NH₃⁹⁺ as a chain of two pairs, lowest π state: a lower bound from the local energy, built term by term

An electron moves around these fixed nuclei, with positions (x, y, z) in bohr:
  1: charge 7 at (0, 0, −0.012)
  2: charge 1 at (0, 0, 0.588)
  3: charge 1 at (0, 0, 1.488)
  4: charge 1 at (0, 0, 2.088)
E is the lowest level that is odd in x. In atomic units, without the constant repulsion between the nuclei, H = −∇²/2 + V, where V is the sum over the nuclei of −(charge)/(distance from the nucleus). The lowest such state is χ = x times a positive function, as it has no nodes beyond those that its symmetry forces. Since ∇²χ = 0, ∇²(χf) = χΔf, where Δf = ∇²f + 2∇χ·∇f/χ.
A variational calculation with many Gaussians gives E ≈ −8.521 (computed). The task is to prove a lower bound without a basis set.

Terms that are alike share a coefficient, and are written as sums:
  Σ is over all the nuclei
  Σ_A is over nucleus 1
  Σ_B is over nucleus 2
  Σ_C is over nucleus 3
  Σ_D is over nucleus 4
  Σ_K is over the pair (1, 2), 0.60 apart
  Σ_M is over the pair (2, 3), 0.90 apart
Inside a sum, a is the electron's distance from the first nucleus and b from the second. So |∇a| = 1 and Δa = 4/a, and c = ∇a·∇b is the cosine of the angle between the directions to the two nuclei. Also r² = x² + y² + z².

The local energy of φ = χ exp(−S) is
  W = Hφ/φ = V + ΔS/2 − |∇S|²/2.
For any state ψ of this symmetry, integration by parts gives ⟨ψ|H − W|ψ⟩ = ∫|∇ψ − ψ∇φ/φ|²/2 ≥ 0, so E ≥ inf W (Barta's inequality). Here S must be finite inside the region. It may have cusps, but no kink across a surface, which would add a delta function to W. W is concave in the coefficients of S, so optimizing them is a convex problem with one constraint for each configuration, and only a few constraints are active. Adding a multiple of f to S changes W at the rate Δf/2 − ∇S·∇f. It can raise the best bound by at most its coefficient times the sum of these rates, weighted by the active constraints' Lagrange multipliers. Limits are for ε → 0⁺. Where W diverges, the constraint is that its leading coefficient is not negative, and the rates are those of that coefficient. The rates use the printed coefficients. Multipliers and optimized values are only computed. The multipliers add up to 1, apart from those where W diverges, and negligible ones are left out. “Proved” means that W ≥ the bound was verified for all configurations by interval arithmetic on boxes, with 1/r as a coordinate far away, and with each pole bounded through its coefficient. Proved bounds are rounded down, and the gaps and their percentages come from the bounds and E as printed.

Start with S = α Σ_A(a) + β Σ_B(a) + γ Σ_C(a) + δ Σ_D(a), a product of orbitals on all the nuclei. W's poles at the nuclei must not be negative, so α ≥ 7/2, β ≥ 1/2, γ ≥ 1/2 and δ ≥ 1/2. But far away all the ∇a are parallel, so |∇S|² tends to at least 25, and the best bound is only −25/2. S needs each cusp only near its own nucleus.

Each new term comes from a scan of simple ones, with additive constants sized from the variational calculation. Every candidate in turn is added, with all the coefficients roughly optimized, and one is picked by how close its bound comes to the computed E, with a penalty for a long formula. The other candidates shown are sampled afterwards, favouring those that gain, but leaving out any that beat it or nearly tie. Pairs of the candidates shown are tried too, though some may be skipped. A pair is kept only if it looks clearly better than those tried that include the term picked and have no tiny coefficient. The search also tries dropping a term that it added earlier, or changing any additive constant in it. These tries are reported only when they are adopted.

Round 1. About 320 candidates are tried for a term ηf, including these:
  f = z²/√(1 + r²), Δf = −9z²/((1 + r²)√(1 + r²)) + 3r²z²/((1 + r²)²√(1 + r²)) + 2/√(1 + r²).
  f = Σ_K(ln(0.1 + ab)), Δf = Σ_K(4a/(b(0.1 + ab)) + 4b/(a(0.1 + ab)) + 2c/(0.1 + ab) − a²/(0.1 + ab)² − b²/(0.1 + ab)² − 2abc/(0.1 + ab)²).
  f = ln(Σ_A(exp(−4a)) + Σ_B(exp(−4a)) + 0.2 Σ_C(exp(−4a)) + Σ_D(exp(−4a))).
  f = ln(5 Σ_A(exp(−2a)) + Σ_B(exp(−2a)) + Σ_C(exp(−2a)) + Σ_D(exp(−2a))).
With all the coefficients optimized again:
  f | best η | bound
  z²/√(1 + r²) | no gain (meaning under about 1% of what is left to gain)
  Σ_K(ln(0.1 + ab)) | 0.61 | −10.21
  ln(Σ_A(exp(−4a)) + Σ_B(exp(−4a)) + 0.2 Σ_C(exp(−4a)) + Σ_D(exp(−4a))) | −0.15 | −8.65
  ln(5 Σ_A(exp(−2a)) + Σ_B(exp(−2a)) + Σ_C(exp(−2a)) + Σ_D(exp(−2a))) | −0.61 | −8.61
Keep ln(5 Σ_A(exp(−2a)) + Σ_B(exp(−2a)) + Σ_C(exp(−2a)) + Σ_D(exp(−2a))), so that S = α Σ_A(a) + β Σ_B(a) + γ Σ_C(a) + δ Σ_D(a) + η ln(5 Σ_A(exp(−2a)) + Σ_B(exp(−2a)) + Σ_C(exp(−2a)) + Σ_D(exp(−2a))).
With η = −0.6, δ = −0.2, γ = 0.37, β = 0.06 and α = 2.455, E ≥ −8.611 is proved, which leaves a gap of 0.090 to the computed E.
At the optimum, the active constraints are:
  (1) (0.6, 0, 0.22), 0.64 from nucleus 1: multiplier 0.79
  (2) (0, 0, −0.36), 0.35 from nucleus 1: multiplier 0.21
  (3) (ε, 0, 0.588), on nucleus 2: εW → 2β − 1.47η − 1 (to three digits), multiplier 0.064

Round 2. About 310 candidates are tried for a term ζf, including these:
  f = Σ_K(b/(2 + a)), Δf = Σ_K(4/(b(2 + a)) − 4b/(a(2 + a)²) − 2c/(2 + a)² + 2b/(2 + a)³).
  f = Σ_K(ab/(2 + a + b)), Δf = Σ_K(4a/(b(2 + a + b)) + 4b/(a(2 + a + b)) + 2c/(2 + a + b) − 2a(3 + c)/(2 + a + b)² − 2b(3 + c)/(2 + a + b)² + 4ab(1 + c)/(2 + a + b)³).
  f = Σ_K((a − b)²), Δf = Σ_K(20 − 8a/b − 8b/a − 4c).
  f = Σ_M(ln(a + b)), Δf = Σ_M(4/(a(a + b)) + 4/(b(a + b)) − 2(1 + c)/(a + b)²).
With all the coefficients optimized again:
  f | rates at (1), (2), (3) | weighted sum | best ζ | bound
  Σ_K(b/(2 + a)) | 0.13, −1.2, 0.77 | −0.10 | −0.76 | −8.545
  Σ_K(ab/(2 + a + b)) | −0.0083, 0.45, 0.46 | 0.12 | 0.66 | −8.552
  Σ_K((a − b)²) | 0.89, −4.4, −2.4 | −0.37 | −0.053 | −8.590
  Σ_M(ln(a + b)) | 0.099, −1.9, 2.2 | −0.18 | −0.24 | −8.575
Keep Σ_K(b/(2 + a)), so that S = α Σ_A(a) + β Σ_B(a) + γ Σ_C(a) + δ Σ_D(a) + η ln(5 Σ_A(exp(−2a)) + Σ_B(exp(−2a)) + Σ_C(exp(−2a)) + Σ_D(exp(−2a))) + ζ Σ_K(b/(2 + a)).
With ζ = −0.76, η = −0.47, δ = 0.06, γ = 0.01, β = 0.505 and α = 2.5456, E ≥ −8.546 is proved, which leaves a gap of 0.025.
At the optimum, the active constraints are:
  (1) (0.8, 0, 0.5), 0.80 from nucleus 2: multiplier 0.37
  (2) (0, 0, −0.54), 0.53 from nucleus 1: multiplier 0.32
  (3) (0.31, 0, 0.17), 0.36 from nucleus 1: multiplier 0.31

Round 3. About 310 candidates are tried for a term κf, including these:
  f = Σ_A(a²/(0.5 + a)), Δf = Σ_A(10/(0.5 + a) − 8a/(0.5 + a)² + 2a²/(0.5 + a)³).
  f = ln(Σ(1/(0.3 + a)⁴)), for which, with m for the sum, ∇m = Σ((−4/(0.3 + a)⁵)∇a), Δm = Σ(20/(0.3 + a)⁶ − 16/(a(0.3 + a)⁵)) and Δf = Δm/m − |∇m|²/m².
  f = Σ_M((a − b)²), Δf = Σ_M(20 − 8a/b − 8b/a − 4c).
  f = z/(1 + r²), Δf = 8r²z/(1 + r²)³ − 14z/(1 + r²)².
  f = Σ_M((a − b)²/(a + b)²), Δf = Σ_M(8(a − b)/(a(a + b)²) − 8(a − b)/(b(a + b)²) + 4(1 − c)/(a + b)² − 8(a − b)²/(a(a + b)³) − 8(a − b)²/(b(a + b)³) + 12(1 + c)(a − b)²/(a + b)⁴).
One more from the sample is left out, because its weighted sum of rates is unreliable.
With all the coefficients optimized again:
  f | rates at (1), (2), (3) | weighted sum | best κ | bound
  Σ_A(a²/(0.5 + a)) | −1.2, 0.15, 1.8 | 0.16 | 0.055 | −8.5409
  ln(Σ(1/(0.3 + a)⁴)) | 4.8, 4.1, −3.6 | 2.0 | 0.0044 | −8.5365
  Σ_M((a − b)²) | 1.8, −1.4, −1.5 | −0.25 | −0.044 | −8.5399
  z/(1 + r²) | −0.60, 3.6, −1.8 | 0.37 | 0.029 | −8.5371
  Σ_M((a − b)²/(a + b)²) | 0.538, 0.215, −0.868 | −0.0012 | no gain
Keep ln(Σ(1/(0.3 + a)⁴)), so that S = α Σ_A(a) + β Σ_B(a) + γ Σ_C(a) + δ Σ_D(a) + η ln(5 Σ_A(exp(−2a)) + Σ_B(exp(−2a)) + Σ_C(exp(−2a)) + Σ_D(exp(−2a))) + ζ Σ_K(b/(2 + a)) + κ ln(Σ(1/(0.3 + a)⁴)).
With κ = 0.0044, ζ = −0.71, η = −0.51, δ = 0.08, γ = −0.004, β = 0.471 and α = 2.5015, E ≥ −8.537 is proved, which leaves a gap of 0.016.
At the optimum, the active constraints are:
  (1) (0.85, 0, 0.46), 0.86 from nucleus 2: multiplier 0.38
  (2) (0, 0, −0.6), 0.59 from nucleus 1: multiplier 0.3
  (3) (0.38, 0, 0.29), 0.48 from nucleus 2: multiplier 0.22
  (4) (0.23, 0, 0.08), 0.25 from nucleus 1: multiplier 0.1
  (5) (ε, 0, −0.012), on nucleus 1: εW → 2α − 3.73η − 0.3ζ − 26.3κ − 7 (to three digits), multiplier 0.046

Round 4. About 300 candidates are tried for a term νf, including these:
  f = Σ_A(ln(0.2 + a)), Δf = Σ_A(4/(a(0.2 + a)) − 1/(0.2 + a)²).
  f = z²/(1 + r²)², Δf = 2/(1 + r²)² − 36z²/(1 + r²)³ + 24r²z²/(1 + r²)⁴.
  f = Σ_A(a²/(0.5 + a)).
  f = ln(Σ_A(exp(−2a)) + Σ_B(exp(−2a)) + Σ_C(exp(−2a)) + 30 Σ_D(exp(−2a))).
  f = ln(Σ_A(exp(−4a)) + 0.2 Σ_B(exp(−4a)) + Σ_C(exp(−4a)) + Σ_D(exp(−4a))).
One more from the sample is left out, because its weighted sum of rates is unreliable.
With all the coefficients optimized again:
  f | rates at (1), (2), (3), (4), (5) | weighted sum | best ν | bound
  Σ_A(ln(0.2 + a)) | −1.71, −1.44, 0.00909, 7.86, 10.0 | 0.17 | 0.0080 | −8.5361
  z²/(1 + r²)² | −0.022, −2.8, −0.44, 0.68, 0 | −0.88 | −0.0083 | −8.5325
  Σ_A(a²/(0.5 + a)) | −1.32, −0.200, 0.808, 3.16, 0 | −0.068 | −0.035 | −8.5360
  ln(Σ_A(exp(−2a)) + Σ_B(exp(−2a)) + Σ_C(exp(−2a)) + 30 Σ_D(exp(−2a))) | 0.14, 3.0, −3.1, −5.1, −2.2 | −0.34 | −0.017 | −8.5327
  ln(Σ_A(exp(−4a)) + 0.2 Σ_B(exp(−4a)) + Σ_C(exp(−4a)) + Σ_D(exp(−4a))) | 6.3, 2.1, −2.3, −17, −7.8 | 0.46 | 0.030 | −8.5302
Keep ln(Σ_A(exp(−4a)) + 0.2 Σ_B(exp(−4a)) + Σ_C(exp(−4a)) + Σ_D(exp(−4a))), so that S = α Σ_A(a) + β Σ_B(a) + γ Σ_C(a) + δ Σ_D(a) + η ln(5 Σ_A(exp(−2a)) + Σ_B(exp(−2a)) + Σ_C(exp(−2a)) + Σ_D(exp(−2a))) + ζ Σ_K(b/(2 + a)) + κ ln(Σ(1/(0.3 + a)⁴)) + ν ln(Σ_A(exp(−4a)) + 0.2 Σ_B(exp(−4a)) + Σ_C(exp(−4a)) + Σ_D(exp(−4a))).
With ν = 0.03, κ = 0.0052, ζ = −0.67, η = −0.618, δ = 0.093, γ = −0.025, β = 0.4466 and α = 2.434, E ≥ −8.5304 is proved, which leaves a gap of 0.0094.

In all, S = 2.434 Σ_A(a) + 0.4466 Σ_B(a) − 0.025 Σ_C(a) + 0.093 Σ_D(a) − 0.618 ln(5 Σ_A(exp(−2a)) + Σ_B(exp(−2a)) + Σ_C(exp(−2a)) + Σ_D(exp(−2a))) − 0.67 Σ_K(b/(2 + a)) + 0.0052 ln(Σ(1/(0.3 + a)⁴)) + 0.03 ln(Σ_A(exp(−4a)) + 0.2 Σ_B(exp(−4a)) + Σ_C(exp(−4a)) + Σ_D(exp(−4a)))
gives E ≥ −8.5304. The gap is 0.11% of the binding energy, −E.